Smearing bounds for a quantum plasma of two species

Point charges Z fill space on a rigid background of charge density −3/(4πr_s³), with Coulomb forces, in Hartree units. We bound the ground-state energy per particle, ε, at r_s = 0.08, 0.3, 3 and 20.

Species | Fixed share | Z | Mass | Statistics
A | 0.5 | 2 | 1 | Fermi, one flavour
B | 0.5 | 4 | 2 | Fermi, two flavours

Bounds are rounded outwards (lower ones down, upper ones up) unless marked ≈, and each species' trial energy is rounded up. Gaps come from the printed numbers.

Following Lieb and Narnhofer, smear each charge over a radius R, with a share Q(y) of it within yR. By Newton's theorem that lowers the repulsion, and with the self-energies Z²α/R added the electrostatic energy is positive. Here α = (1 + ∫₀¹Q²/y² dy)/2. The background costs ZβR²/(2r_s³) more, with β = ∫₀¹y² dQ. The best R = r_s∛(Zα/β) bounds the potential energy by −cZ^(5/3)/r_s, where c = (3/2)∛(α²β).

(a) The density ∝ y³(1 + 3y²)(1 − y²) has Q = (10/7)y⁶ + (15/7)y⁸ − (18/7)y¹⁰, so Q²/y² = (100/49)y¹⁰ + (300/49)y¹² − (135/49)y¹⁴ − (540/49)y¹⁶ + (324/49)y¹⁸. Then 2α = 1 + 100/539 + 300/637 − 9/49 − 540/833 + 324/931 = 2653824/2263261, and β = 15/14 + 12/7 − 15/7 = 9/14. So ∛(α/β) = 0.9698 and c ≤ 0.9069.

(b) The density ∝ (1 − y⁵)/y² has Q = (6/5)y − (1/5)y⁶, so Q²/y² = 36/25 − (12/25)y⁵ + (1/25)y¹⁰. Then 2α = 1 + 36/25 − 2/25 + 1/275 = 26/11, and β = 2/5 − 3/20 = 1/4. So ∛(α/β) = 1.678 and c ≤ 1.0563.

(c) The density ∝ y(1 + 3y)(1 − y³) has Q = (70/93)y⁴ + (56/31)y⁵ − (40/93)y⁷ − (35/31)y⁸, so Q²/y² = (4900/8649)y⁶ + (7840/2883)y⁷ + (3136/961)y⁸ − (5600/8649)y⁹ − (9380/2883)y¹⁰ − (3920/961)y¹¹ + (1600/8649)y¹² + (2800/2883)y¹³ + (1225/961)y¹⁴. Then 2α = 1 + 700/8649 + 980/2883 + 3136/8649 − 560/8649 − 9380/31713 − 980/2883 + 1600/112437 + 200/2883 + 245/2883 = 1547960/1236807, and β = 140/279 + 40/31 − 280/837 − 28/31 = 464/837. So ∛(α/β) = 1.041 and c ≤ 0.9016.

The uniform ball has α = β = 3/5 and c = 9/10, the best of these. Here ⟨Z^(5/3)⟩ = 0.5 × 3.17480 + 0.5 × 10.0794 = 6.62710, which one radius for all would raise to ∛(⟨Z²⟩²⟨Z⟩) = ∛(10² × 3) = 6.69433. Ideal Fermi seas bound the kinetic energy by (0.5 × 0.531205 + 0.5 × 0.167319)/r_s² ≈ 0.349262/r_s². From above, fermions take the best of a Fermi sea, a polarized one and a polarized determinant of Gaussians on a bcc lattice. The species are either mixed but independent, or apart in neutral domains, and the table has each one's energy per particle.

r_s | 0.08 | 0.3 | 3 | 20
ε ≥, uniform balls of one radius | −20.74 | −16.21 | −1.970 | −0.3004
ε ≥, (a) | −20.56 | −16.16 | −1.965 | −0.2997
ε ≥, (b) | −32.94 | −19.46 | −2.295 | −0.3492
ε ≥, (c) | −20.12 | −16.04 | −1.953 | −0.2979
ε ≥, uniform balls with R ∝ ∛Z | −19.99 | −16.01 | −1.950 | −0.2974
A mixed | 67.12 (sea) | 1.67 (sea) | −0.422 (crystal) | −0.0848 (crystal)
B mixed | −24.28 (sea) | −15.79 (crystal) | −2.295 (crystal) | −0.3750 (crystal)
ε ≤, mixed | 21.42 | −7.06 | −1.358 | −0.2299
A apart | 149.75 (sea) | 6.17 (sea) | −0.542 (crystal) | −0.1184 (crystal)
B apart | −23.46 (sea) | −17.26 (crystal) | −2.600 (crystal) | −0.4278 (crystal)
ε ≤, apart | 63.15 | −5.54 | −1.571 | −0.2731
best gap/(0.9⟨Z^(5/3)⟩/r_s) | 56% | 45% | 19% | 8.1%

With each species in its own neutral domain, the kinetic bound becomes 0.662100/r_s², so ε ≥ 28.89 at r_s = 0.08. That exceeds the upper bound, so there they don't separate in that way.